Choosing among the T1 and T2′ conditions

Example 1: bromomethane with its C–H5 bond stretched to 1.25 Å, in 3-21G

Bromomethane (CH₃Br, SMILES CBr), with its C–H5 bond stretched from 1.09 to 1.25 Å. Its nuclei are fixed at these points, in Å:
C −0.022 −1.517 0
Br 0.002 0.42 0
H3 −0.542 −1.847 −0.893
H4 −0.542 −1.847 0.893
H5 1.161 −1.919 0
We keep 14 electrons in 22 localized RHF/3-21G orbitals, and freeze 30 core electrons. Filled in Hartree–Fock: 1 = σ(C–Br), 2 = σ(C–H3), 3 = σ(C–H4), 4 = σ(C–H5), 5 = s(Br), 6 = p(Br), 7 = pz(Br). Empty: 8 = σ*(C–Br), 9 = σ*(C–H3), 10 = σ*(C–H4), 11 = σ*(C–H5). Outer (empty, and beyond the valence shells): 12–15 = s, px, py, pz on C; 16–19 = s, px, py, pz on Br; 20 = s on H3; 21 = s on H4; 22 = s on H5.

H is the Hamiltonian in these orbitals, defined by its integrals rounded to doubles, and E₀ is its lowest singlet energy, in this finite basis and not the continuum. Energies are in millihartree, measured from the Hartree–Fock energy, rounded to −2599.42718 hartree. Hartree–Fock means the solution that our iterations reach, which need not be the lowest. Bounds are proved, rounding errors included, and other numbers are only computed. The bounds are rounded outwards, and the windows between them come from the printed numbers. A solve can stop short of its optimum, usually by under 0.1 millihartree, so two solves of the same program can differ slightly.

A lower bound L comes from a semidefinite program that writes H − L as a sum of squares, plus terms that vanish at this electron number and spin. The P, Q and G conditions supply the squares O†O in which O is a sum of terms a_p a_q (P), of terms a†_p a†_q (Q), or of terms a†_p a_q and a constant (G). The T2′ condition supplies (C + u)†(C + u) + (C + v)(C + v)†, whose three-body parts cancel. Here C is a sum of cubic terms a†_p a_q a_r, and u and v are sums of single annihilators. The T1 condition supplies C†C + CC† with C a sum of terms a_p a_q a_r. For a singlet, T1 and T2′ each split by the spin of C, into a doublet and a quartet part. The quartet part of T2′ has no u or v, so it is plain T2. The dual program minimizes the energy over one- and two-electron density matrices that give the vanishing terms a zero mean and no allowed square a negative one. No real state need have these relaxed density matrices. A square's mean is a quadratic form in its coefficients, so each condition says that this form's matrix has no negative eigenvalue. To write it, we normal-order the terms with respect to Hartree–Fock, and count distinct products of spin-orbital operators as orthonormal.

An upper bound comes from a trial state, for which we try two or more choices of orbitals and starting point, suggested by a rough solve with the whole T2′ doublet, and keep the most promising. Apart from the bound, we compute the state's second-order perturbation correction, from a random sample of its terms if there are too many to sum.

A selected-CI trial state of about 1.7 million determinants in localized orbitals gives E₀ ≤ −157.1, and second-order perturbation theory would lower its energy by 0.14. P, Q and G give E₀ ≥ −199.5, so the window between the bounds is 42.4 wide.

P, Q, G and the whole T2′ doublet give E₀ ≥ −158.2, a window of 1.1. All of T1 and the T2 quartet add less than 0.1 to that.

In full, the cubic conditions have 3542 rows (T1 doublet), 1540 rows (T1 quartet), 10648 rows (T2′ doublet) and 5082 rows (T2 quartet), one for each independent cubic term. We now start again without them, and add only some at a time, chosen by where their three orbital indices lie. Each round tries several additions, and keeps the one that gains most per new row. We stop after nine rounds, or sooner if we have fewer than four additions to try, or if what is left to gain is under 3% of the rise from our first bound to the whole T2′ doublet's. The sets of orbitals are these.
set | what it holds | orbitals
occupied | the filled orbitals | 1–7
Br | the orbitals that involve Br | 1, 5–8, 16–19
valence | the valence orbitals | 1–11
correlated | the orbitals whose occupation changes most in the trial state | 1–4, 8–11

Before trying a change, we find the lowest and the fifth-lowest eigenvalue of the enlarged matrix at the present relaxed density matrices, in thousandths. A negative eigenvalue is a violation, and any above −0.05 is shown as 0.

For each cubic condition we consider all its rows, those with a repeated index, and those with at least one, two or three indices in each set. A round's candidates are the ones that would add at least 20 rows and at least 25% to our cubic rows, with only one of each size for each condition. If there are more than nine, we make a quick estimate of the lowest eigenvalue with each, and try the six with the lowest ratio of that to √(new rows), and three others at random.

Round 1. We try 9 of the 55 candidates.
addition | new rows | lowest eigenvalue | fifth
(a) T1 doublet, all three indices in the occupied set | 112 | 0 | 0
(b) T1 doublet, all three indices in the valence set | 440 | −9.5 | −8.0
(c) T1 doublet, all three indices in the correlated set | 168 | −8.4 | −7.1
(d) T2′ doublet, all three indices in the Br set | 729 | −5.1 | −3.0
(e) T2′ doublet, all three indices in the valence set | 1331 | −21.7 | −15.1
(f) T2′ doublet, all three indices in the correlated set | 512 | −19.8 | −13.6
(g) T2′ doublet, at least two indices in the correlated set | 3200 | −23.5 | −16.7
(h) T2 quartet, all three indices in the correlated set | 224 | −8.0 | −6.6
(i) T2 quartet, in full | 5082 | −9.7 | −8.6
Gains (here and below, from the unrounded bounds), largest first: (g) 23.0, (i) 17.7, (e) 11.9, (f) 8.1, (d) 4.6, (h) 3.8, (b) 3.8, (c) 2.7, (a) 0.00.
We add (h), which gives E₀ ≥ −195.7, a window of 38.6.

Round 2, with 224 rows of T2 quartet. We try 9 of the 53 candidates.
addition | new rows | lowest eigenvalue | fifth
(a) T1 quartet, at least two indices in the occupied set | 350 | −1.7 | −1.0
(b) T2′ doublet, all three indices in the occupied set | 343 | −0.8 | 0
(c) T2′ doublet, at least two indices in the occupied set | 2548 | −14.3 | −6.7
(d) T2′ doublet, at least one index in the occupied set | 7273 | −17.7 | −15.0
(e) T2′ doublet, all three indices in the valence set | 1331 | −9.6 | −7.3
(f) T2′ doublet, at least two indices in the valence set | 5324 | −16.4 | −12.7
(g) T2′ doublet, all three indices in the correlated set | 512 | −5.1 | −3.8
(h) T2′ doublet, at least two indices in the correlated set | 3200 | −12.4 | −10.1
(i) T2 quartet, at least one index in the correlated set | 3584 | −4.3 | −3.8
Gains, largest first: (d) 36.5, (f) 32.3, (c) 22.2, (h) 19.2, (i) 10.2, (e) 8.1, (g) 4.3, (a) 0.51, (b) 0.01.
We add (c), which gives E₀ ≥ −173.5, a window of 16.4.

Round 3, with 224 rows of T2 quartet and 2548 rows of T2′ doublet. We try 9 of the 33 candidates.
addition | new rows | lowest eigenvalue | fifth
(a) T2′ doublet, at least one index in the occupied set | 4725 | −5.8 | −3.3
(b) T2′ doublet, at least two indices in the Br set | 2600 | −3.2 | −1.5
(c) T2′ doublet, at least one index in the Br set | 6200 | −4.6 | −2.7
(d) T2′ doublet, at least two indices in the valence set | 2776 | −5.5 | −3.2
(e) T2′ doublet, at least one index in the valence set | 6769 | −6.9 | −4.2
(f) T2′ doublet, at least two indices in the correlated set | 1984 | −5.4 | −3.1
(g) T2′ doublet, at least one index in the correlated set | 5680 | −6.8 | −3.9
(h) T2′ doublet, in full | 8100 | −7.0 | −4.3
(i) T2 quartet, at least two indices in the occupied set | 1085 | −1.1 | −0.5
Gains, largest first: (h) 15.3, (e) 15.2, (a) 14.2, (g) 13.9, (d) 10.1, (f) 8.7, (c) 8.6, (b) 5.2, (i) 0.72.
We add (f), which gives E₀ ≥ −164.8, a window of 7.7.

Round 4, with 224 rows of T2 quartet and 4532 rows of T2′ doublet. We try 9 of the 24 candidates.
addition | new rows | lowest eigenvalue | fifth
(a) T1 doublet, at least one index in the occupied set | 2422 | −0.5 | −0.3
(b) T2′ doublet, at least one index in the occupied set | 3333 | −2.2 | −1.4
(c) T2′ doublet, at least two indices in the Br set | 2182 | −2.5 | −1.1
(d) T2′ doublet, at least one index in the Br set | 4891 | −2.6 | −1.2
(e) T2′ doublet, at least one index in the valence set | 4785 | −2.6 | −1.5
(f) T2′ doublet, at least one index in the correlated set | 3696 | −1.8 | −1.3
(g) T2′ doublet, in full | 6116 | −2.7 | −1.6
(h) T2 quartet, at least one index in the valence set | 4253 | −0.9 | −0.3
(i) T2 quartet, at least two indices in the correlated set | 1288 | 0 | 0
Gains, largest first: (g) 6.6, (e) 6.5, (b) 6.1, (f) 5.1, (d) 4.8, (c) 4.1, (h) 0.44, (a) 0.13, (i) 0.00.
We add (c), which gives E₀ ≥ −160.7, a window of 3.6.

Round 5, with 224 rows of T2 quartet and 6714 rows of T2′ doublet. We try 9 of the 18 candidates.
addition | new rows | lowest eigenvalue | fifth
(a) T1 doublet, at least one index in the occupied set | 2422 | 0 | 0
(b) T1 doublet, in full | 3542 | −0.4 | −0.2
(c) T2′ doublet, at least one index in the occupied set | 1911 | −1.2 | −0.4
(d) T2′ doublet, at least one index in the Br set | 2709 | −0.4 | −0.2
(e) T2′ doublet, at least one index in the valence set | 3003 | −1.2 | −0.5
(f) T2′ doublet, at least one index in the correlated set | 2562 | −1.2 | −0.4
(g) T2′ doublet, in full | 3934 | −1.3 | −0.5
(h) T2 quartet, at least two indices in the Br set | 1813 | 0 | 0
(i) T2 quartet, at least one index in the correlated set | 3584 | 0 | 0
Gains, largest first: (g) 2.6, (e) 2.5, (f) 2.4, (c) 2.3, (d) 0.71, (b) 0.27, (a) 0.00, (h) 0.00, (i) 0.00.
We add (c), which gives E₀ ≥ −158.5, a window of 1.4.

Example 2: [CH₂=N···CH₃···H]⁻ with C1 2.16 Å from N and 1.30 Å from H9 (singlet), in the valence orbitals of 6-31G

The definitions and methods carry over from above, with every symbol now referring to this example.

The reacting complex [CH₂=N···CH₃···H]⁻, with C1 2.16 Å from N and 1.30 Å from H9, in a straight line. Its nuclei are fixed at these points, in Å:
C1 0.065 −1.51 0
H2 −0.998 −1.698 0
H3 0.53 −1.206 −0.927
H4 0.53 −1.206 0.927
N −0.597 0.546 0
C6 0.309 1.405 0
H7 1.389 1.216 0
H8 0.014 2.448 0
H9 0.464 −2.747 0
We keep 20 electrons in 18 localized RHF/6-31G valence orbitals, freeze 6 core electrons and leave out everything beyond the span of the intrinsic atomic orbitals (built on a minimal ANO-RCC basis). Filled in Hartree–Fock: 1 = σ(C1–H2), 2 = σ(C1–H3), 3 = σ(C1–H4), 4 = σ(C1–H9), 5 = sp(N), 6 = p(N), 7 = σ(N–C6), 8 = πz(N–C6), 9 = σ(C6–H7), 10 = σ(C6–H8). Empty: 11 = σ*(C1–H2), 12 = σ*(C1–H3), 13 = σ*(C1–H4), 14 = σ*(C1–H9), 15 = σ*(N–C6), 16 = πz*(N–C6), 17 = σ*(C6–H7), 18 = σ*(C6–H8).

Energies are in millihartree, measured from the Hartree–Fock energy, rounded to −133.43893 hartree.

A selected-CI trial state of about 1 million determinants in localized orbitals gives E₀ ≤ −203.8, and second-order perturbation theory would lower its energy by 0.09. P and G alone give E₀ ≥ −296.3, so the window between the bounds is 92.5 wide.

P, Q, G and the whole T2′ doublet give E₀ ≥ −205.4, a window of 1.6. All of T1 and the T2 quartet add less than 0.1 to that.

In full, the cubic conditions have 1938 rows (T1 doublet), 816 rows (T1 quartet), 5832 rows (T2′ doublet) and 2754 rows (T2 quartet), one for each independent cubic term. The sets of orbitals are these.
set | what it holds | orbitals
occupied | the filled orbitals | 1–10
π | the π bonds and antibonds | 8, 16
C6 | the orbitals that involve C6 | 7–10, 15–18
correlated | the orbitals whose occupation changes most in the trial state | 4, 8, 14, 16–18

We also try Q in every round until we add it.

Round 1. We try Q and 9 of the 50 candidates.
addition | new rows | lowest eigenvalue | fifth
(a) Q, in full | 324 | −96.2 | −15.0
(b) T1 doublet, at least one index in the correlated set | 1366 | −89.3 | −37.6
(c) T1 doublet, a repeated index | 306 | −83.6 | −81.0
(d) T1 quartet, all three indices in the correlated set | 20 | −10.5 | 0
(e) T1 quartet, at least two indices in the correlated set | 200 | −13.3 | −9.7
(f) T2′ doublet, at least two indices in the π set | 200 | −61.4 | −24.1
(g) T2′ doublet, at least one index in the π set | 1736 | −110.0 | −46.4
(h) T2′ doublet, at least one index in the C6 set | 4832 | −110.5 | −74.8
(i) T2′ doublet, a repeated index | 936 | −117.9 | −91.1
(j) T2 quartet, at least two indices in the π set | 82 | −44.6 | −14.9
Gains (here and below, from the unrounded bounds), largest first: (h) 63.7, (i) 44.2, (b) 39.4, (g) 36.5, (a) 34.7, (c) 15.3, (f) 10.9, (j) 6.4, (e) 3.9, (d) 0.53.
We add (a), which gives E₀ ≥ −261.6, a window of 57.8.

Round 2, with 324 rows of Q. We try 9 of the 50 candidates.
addition | new rows | lowest eigenvalue | fifth
(a) T1 doublet, all three indices in the C6 set | 168 | −6.8 | −5.9
(b) T1 doublet, at least one index in the C6 set | 1608 | −11.2 | −9.1
(c) T1 quartet, at least one index in the π set | 256 | −5.0 | −3.1
(d) T1 quartet, all three indices in the C6 set | 56 | −4.0 | −2.0
(e) T2′ doublet, at least two indices in the π set | 200 | −6.9 | −3.3
(f) T2′ doublet, at least one index in the π set | 1736 | −25.5 | −11.7
(g) T2′ doublet, all three indices in the C6 set | 512 | −15.5 | −11.1
(h) T2′ doublet, at least one index in the correlated set | 4104 | −28.1 | −22.9
(i) T2′ doublet, a repeated index | 936 | −15.2 | −11.4
Gains, largest first: (h) 38.4, (i) 18.5, (b) 16.5, (f) 14.9, (g) 13.3, (a) 5.5, (c) 3.4, (d) 1.3, (e) 1.3.
We add (a), which gives E₀ ≥ −256.1, a window of 52.3.

Round 3, with 324 rows of Q and 168 rows of T1 doublet. We try 9 of the 47 candidates.
addition | new rows | lowest eigenvalue | fifth
(a) T1 doublet, at least two indices in the occupied set | 1046 | −6.8 | −6.0
(b) T1 doublet, at least one index in the π set | 480 | −9.1 | −5.3
(c) T2′ doublet, at least two indices in the occupied set | 3400 | −27.4 | −18.5
(d) T2′ doublet, at least one index in the π set | 1736 | −24.0 | −11.1
(e) T2′ doublet, all three indices in the C6 set | 512 | −6.6 | −4.0
(f) T2′ doublet, at least one index in the correlated set | 4104 | −28.7 | −23.0
(g) T2′ doublet, a repeated index | 936 | −16.0 | −11.0
(h) T2′ doublet, in full | 5832 | −35.1 | −27.1
(i) T2 quartet, at least one index in the π set | 834 | −7.6 | −5.9
Gains, largest first: (h) 50.7, (c) 38.8, (f) 32.8, (g) 15.2, (d) 11.2, (a) 10.5, (e) 7.8, (i) 7.3, (b) 3.8.
We add (g), which gives E₀ ≥ −240.9, a window of 37.1.

Round 4, with 324 rows of Q, 168 rows of T1 doublet and 936 rows of T2′ doublet. We try 9 of the 35 candidates.
addition | new rows | lowest eigenvalue | fifth
(a) T1 doublet, at least one index in the correlated set | 1218 | −4.7 | −3.9
(b) T2′ doublet, at least two indices in the occupied set | 2880 | −15.8 | −10.9
(c) T2′ doublet, at least one index in the occupied set | 4560 | −16.9 | −13.5
(d) T2′ doublet, at least one index in the π set | 1536 | −12.6 | −6.8
(e) T2′ doublet, all three indices in the C6 set | 336 | −6.4 | −4.7
(f) T2′ doublet, at least one index in the C6 set | 4176 | −14.1 | −12.1
(g) T2′ doublet, at least one index in the correlated set | 3576 | −14.5 | −12.2
(h) T2′ doublet, in full | 4896 | −17.3 | −14.0
(i) T2 quartet, at least one index in the π set | 834 | −4.5 | −2.3
Gains, largest first: (h) 35.5, (c) 35.4, (b) 29.5, (g) 28.1, (f) 21.6, (d) 10.8, (e) 10.0, (a) 6.6, (i) 3.0.
We add (e), which gives E₀ ≥ −230.9, a window of 27.1.

Round 5, with 324 rows of Q, 168 rows of T1 doublet and 1272 rows of T2′ doublet. We try 9 of the 31 candidates.
addition | new rows | lowest eigenvalue | fifth
(a) T1 doublet, at least two indices in the occupied set | 1046 | −2.9 | −2.2
(b) T2′ doublet, at least two indices in the occupied set | 2712 | −13.0 | −6.9
(c) T2′ doublet, at least one index in the occupied set | 4248 | −13.7 | −10.5
(d) T2′ doublet, at least one index in the π set | 1320 | −6.5 | −4.8
(e) T2′ doublet, at least two indices in the correlated set | 1032 | −5.7 | −4.2
(f) T2′ doublet, at least one index in the correlated set | 3264 | −11.8 | −8.4
(g) T2′ doublet, in full | 4560 | −14.1 | −11.0
(h) T2 quartet, at least one index in the occupied set | 2530 | −4.8 | −3.5
(i) T2 quartet, at least one index in the π set | 834 | −2.0 | −0.7
Gains, largest first: (g) 25.6, (c) 25.5, (b) 21.7, (f) 18.4, (h) 8.6, (e) 8.1, (d) 5.0, (a) 2.2, (i) 0.51.
We add (b), which gives E₀ ≥ −209.2, a window of 5.4.

Round 6, with 324 rows of Q, 168 rows of T1 doublet and 3984 rows of T2′ doublet. We try 9 of the 14 candidates.
addition | new rows | lowest eigenvalue | fifth
(a) T1 doublet, at least one index in the occupied set | 1622 | −0.7 | −0.4
(b) T1 doublet, at least one index in the correlated set | 1218 | −0.6 | −0.2
(c) T1 doublet, in full | 1770 | −0.8 | −0.5
(d) T2′ doublet, at least one index in the correlated set | 1536 | −2.4 | −1.7
(e) T2′ doublet, at least one index in the C6 set | 1608 | −1.9 | −1.4
(f) T2′ doublet, in full | 1848 | −2.8 | −2.1
(g) T2 quartet, at least one index in the occupied set | 2530 | −0.5 | −0.2
(h) T2 quartet, at least two indices in the C6 set | 1144 | 0 | 0
(i) T2 quartet, in full | 2754 | −0.6 | −0.3
Gains, largest first: (f) 3.8, (d) 2.5, (e) 1.8, (i) 0.23, (g) 0.20, (a) 0.00, (b) 0.00, (c) 0.00, (h) 0.00.
We add (f), which gives E₀ ≥ −205.4, a window of 1.6.

Example 3: [CH₂=CH···H···AlH₂]⁺ with H1 2.37 Å from C2 and 1.56 Å from Al (singlet), in STO-3G

The definitions and methods carry over from above, with every symbol now referring to this example.

The reacting complex [CH₂=CH···H···AlH₂]⁺, with H1 2.37 Å from C2 and 1.56 Å from Al, in a straight line. Its nuclei are fixed at these points, in Å:
H1 −0.198 0.595 0
C2 −0.566 −1.747 0
C3 0.429 −2.609 0
H4 −1.596 −2.063 0
H5 0.262 −3.674 0
H6 1.459 −2.292 0
Al 0.043 2.136 0
H8 −1.165 3.111 0
H9 1.492 2.694 0
We keep 16 electrons in 18 localized RHF/STO-3G orbitals, and freeze 14 core electrons. Filled in Hartree–Fock: 1 = σ(H1–Al), 2 = σ(C2–C3), 3 = πz(C2–C3), 4 = σ(C2–H4), 5 = σ(C3–H5), 6 = σ(C3–H6), 7 = σ(Al–H8), 8 = σ(Al–H9). Empty: 9 = σ*(H1–Al), 10 = p(C2), 11 = σ*(C2–C3), 12 = πz*(C2–C3), 13 = σ*(C2–H4), 14 = σ*(C3–H5), 15 = σ*(C3–H6), 16 = pz(Al), 17 = σ*(Al–H8), 18 = σ*(Al–H9).

Energies are in millihartree, measured from the Hartree–Fock energy, rounded to −316.85059 hartree.

A selected-CI trial state of about 1 million determinants in localized orbitals gives E₀ ≤ −221.5, and second-order perturbation theory would lower its energy by 0.15. P, Q and G give E₀ ≥ −312.8, so the window between the bounds is 91.3 wide.

P, Q, G and the whole T2′ doublet give E₀ ≥ −232.5, a window of 11.0. With all of T1 and the T2 quartet as well, E₀ ≥ −227.6, a window of 6.1.

In full, the cubic conditions have 1938 rows (T1 doublet), 816 rows (T1 quartet), 5832 rows (T2′ doublet) and 2754 rows (T2 quartet), one for each independent cubic term. The sets of orbitals are these.
set | what it holds | orbitals
occupied | the filled orbitals | 1–8
C2 | the orbitals that involve C2 | 2–4, 10–13
empty | the empty orbitals | 9–18
correlated | the orbitals whose occupation changes most in the trial state | 1, 3, 10, 12

Round 1. We try 9 of the 54 candidates.
addition | new rows | lowest eigenvalue | fifth
(a) T1 doublet, all three indices in the C2 set | 112 | −22.1 | −8.1
(b) T1 doublet, all three indices in the correlated set | 20 | −18.8 | 0
(c) T2′ doublet, at least two indices in the occupied set | 2432 | −45.5 | −17.5
(d) T2′ doublet, all three indices in the empty set | 1000 | −5.7 | −4.6
(e) T2′ doublet, all three indices in the correlated set | 64 | −12.0 | −0.6
(f) T2′ doublet, a repeated index | 936 | −24.9 | −16.1
(g) T2 quartet, all three indices in the correlated set | 24 | −17.8 | 0
(h) T2 quartet, at least two indices in the correlated set | 332 | −28.9 | −6.6
(i) T2 quartet, a repeated index | 306 | −27.6 | −5.4
Gains (here and below, from the unrounded bounds), largest first: (c) 41.4, (f) 25.2, (a) 6.0, (i) 4.4, (h) 1.8, (b) 0.56, (g) 0.47, (d) 0.42, (e) 0.19.
We add (a), which gives E₀ ≥ −306.8, a window of 85.3.

Round 2, with 112 rows of T1 doublet. We try 9 of the 51 candidates.
addition | new rows | lowest eigenvalue | fifth
(a) T1 doublet, at least two indices in the C2 set | 539 | −30.1 | −9.3
(b) T1 doublet, at least two indices in the correlated set | 200 | −31.3 | −8.3
(c) T1 quartet, at least one index in the occupied set | 696 | −16.7 | −11.5
(d) T1 quartet, at least two indices in the C2 set | 266 | −10.2 | −6.0
(e) T1 quartet, at least two indices in the correlated set | 88 | −11.6 | −1.4
(f) T2′ doublet, all three indices in the correlated set | 64 | −10.5 | 0
(g) T2 quartet, all three indices in the occupied set | 224 | −6.0 | −2.5
(h) T2 quartet, at least two indices in the correlated set | 332 | −25.1 | −4.8
(i) T2 quartet, a repeated index | 306 | −22.2 | −4.4
Gains, largest first: (a) 10.9, (c) 10.1, (b) 4.2, (i) 3.9, (d) 3.8, (g) 1.0, (h) 1.0, (e) 0.59, (f) 0.04.
We add (b), which gives E₀ ≥ −302.6, a window of 81.1.

Round 3, with 312 rows of T1 doublet. We try 9 of the 47 candidates.
addition | new rows | lowest eigenvalue | fifth
(a) T1 doublet, at least two indices in the occupied set | 664 | −17.7 | −9.1
(b) T1 quartet, at least two indices in the occupied set | 336 | −14.1 | −6.3
(c) T1 quartet, at least one index in the correlated set | 452 | −10.7 | −8.8
(d) T2′ doublet, at least one index in the correlated set | 3088 | −42.2 | −18.6
(e) T2′ doublet, a repeated index | 936 | −21.5 | −13.5
(f) T2 quartet, at least two indices in the empty set | 1610 | −13.8 | −8.9
(g) T2 quartet, at least two indices in the correlated set | 332 | −12.3 | −1.4
(h) T2 quartet, at least one index in the correlated set | 1480 | −21.0 | −11.8
(i) T2 quartet, a repeated index | 306 | −15.2 | −3.6
Gains, largest first: (d) 31.8, (e) 20.0, (h) 15.6, (f) 14.1, (a) 12.0, (c) 6.5, (b) 3.9, (i) 3.4, (g) 0.53.
We add (e), which gives E₀ ≥ −282.6, a window of 61.1.

Round 4, with 312 rows of T1 doublet and 936 rows of T2′ doublet. We try 9 of the 36 candidates.
addition | new rows | lowest eigenvalue | fifth
(a) T1 doublet, at least two indices in the occupied set | 664 | −13.9 | −5.1
(b) T1 doublet, at least one index in the occupied set | 1340 | −18.5 | −8.5
(c) T2′ doublet, at least two indices in the occupied set | 2016 | −23.9 | −10.1
(d) T2′ doublet, at least two indices in the C2 set | 1596 | −22.0 | −11.8
(e) T2′ doublet, at least one index in the C2 set | 3906 | −29.0 | −16.3
(f) T2′ doublet, at least one index in the empty set | 4560 | −27.7 | −15.9
(g) T2′ doublet, at least two indices in the correlated set | 528 | −13.3 | −7.7
(h) T2′ doublet, at least one index in the correlated set | 2712 | −28.9 | −13.2
(i) T2 quartet, at least two indices in the occupied set | 1144 | −10.3 | −3.4
Gains, largest first: (f) 49.7, (e) 40.6, (h) 38.0, (c) 33.3, (d) 29.4, (g) 19.5, (b) 16.1, (a) 7.5, (i) 2.3.
We add (g), which gives E₀ ≥ −263.0, a window of 41.5.

Round 5, with 312 rows of T1 doublet and 1464 rows of T2′ doublet. We try 9 of the 31 candidates.
addition | new rows | lowest eigenvalue | fifth
(a) T1 doublet, at least two indices in the occupied set | 664 | −10.9 | −3.8
(b) T1 doublet, at least one index in the occupied set | 1340 | −15.0 | −7.2
(c) T1 doublet, at least two indices in the empty set | 962 | −4.4 | −2.6
(d) T1 doublet, at least one index in the empty set | 1490 | −15.1 | −7.1
(e) T1 doublet, in full | 1626 | −15.2 | −7.7
(f) T1 quartet, at least one index in the occupied set | 696 | −9.7 | −4.8
(g) T1 quartet, at least one index in the empty set | 760 | −10.0 | −4.9
(h) T2′ doublet, at least two indices in the occupied set | 1776 | −8.9 | −6.6
(i) T2′ doublet, at least one index in the C2 set | 3378 | −11.9 | −9.3
Gains, largest first: (i) 21.1, (h) 20.3, (e) 13.2, (d) 12.6, (b) 9.0, (a) 3.6, (g) 3.2, (f) 2.9, (c) 2.2.
We add (h), which gives E₀ ≥ −242.7, a window of 21.2.

Round 6, with 312 rows of T1 doublet and 3240 rows of T2′ doublet. We try 9 of the 17 candidates.
addition | new rows | lowest eigenvalue | fifth
(a) T1 doublet, at least one index in the occupied set | 1340 | −9.2 | −4.2
(b) T1 doublet, at least two indices in the empty set | 962 | −3.8 | −0.8
(c) T1 doublet, at least one index in the empty set | 1490 | −9.1 | −4.5
(d) T1 doublet, in full | 1626 | −9.4 | −4.5
(e) T2′ doublet, at least one index in the correlated set | 1248 | −4.5 | −3.2
(f) T2 quartet, at least one index in the occupied set | 2304 | −8.5 | −0.8
(g) T2 quartet, at least one index in the C2 set | 2149 | −5.1 | −0.3
(h) T2 quartet, at least one index in the empty set | 2530 | −8.6 | −1.1
(i) T2 quartet, at least one index in the correlated set | 1480 | −6.6 | 0
Gains, largest first: (e) 6.9, (d) 6.7, (c) 6.3, (a) 4.8, (h) 1.6, (f) 1.4, (b) 1.2, (i) 1.1, (g) 0.50.
We add (e), which gives E₀ ≥ −235.8, a window of 14.3.

Round 7, with 312 rows of T1 doublet and 4488 rows of T2′ doublet. We try 9 of the 10 candidates.
addition | new rows | lowest eigenvalue | fifth
(a) T1 doublet, at least one index in the occupied set | 1340 | −8.0 | −3.2
(b) T1 doublet, at least one index in the empty set | 1490 | −7.9 | −4.0
(c) T1 doublet, in full | 1626 | −8.1 | −4.1
(d) T2 quartet, at least one index in the occupied set | 2304 | −4.5 | 0
(e) T2 quartet, at least one index in the C2 set | 2149 | −2.0 | 0
(f) T2 quartet, at least two indices in the empty set | 1610 | −2.2 | 0
(g) T2 quartet, at least one index in the empty set | 2530 | −4.7 | −0.6
(h) T2 quartet, at least one index in the correlated set | 1480 | −3.5 | 0
(i) T2 quartet, in full | 2754 | −4.7 | −0.6
Gains, largest first: (c) 4.9, (b) 4.7, (a) 3.5, (g) 1.1, (i) 1.1, (d) 0.97, (h) 0.77, (f) 0.25, (e) 0.23.
We add (b), which gives E₀ ≥ −231.1, a window of 9.6.

Round 8, with 1802 rows of T1 doublet and 4488 rows of T2′ doublet.
addition | new rows | lowest eigenvalue | fifth
(a) T2 quartet, at least one index in the occupied set | 2304 | −1.3 | 0
(b) T2 quartet, at least one index in the C2 set | 2149 | −0.1 | 0
(c) T2 quartet, at least two indices in the empty set | 1610 | −0.5 | 0
(d) T2 quartet, at least one index in the empty set | 2530 | −1.3 | 0
(e) T2 quartet, in full | 2754 | −1.3 | 0
Gains, largest first: (a) 0.04, (d) 0.04, (e) 0.04, (b) 0.02, (c) 0.02.
We add (a), which gives E₀ ≥ −231.1, a window of 9.6.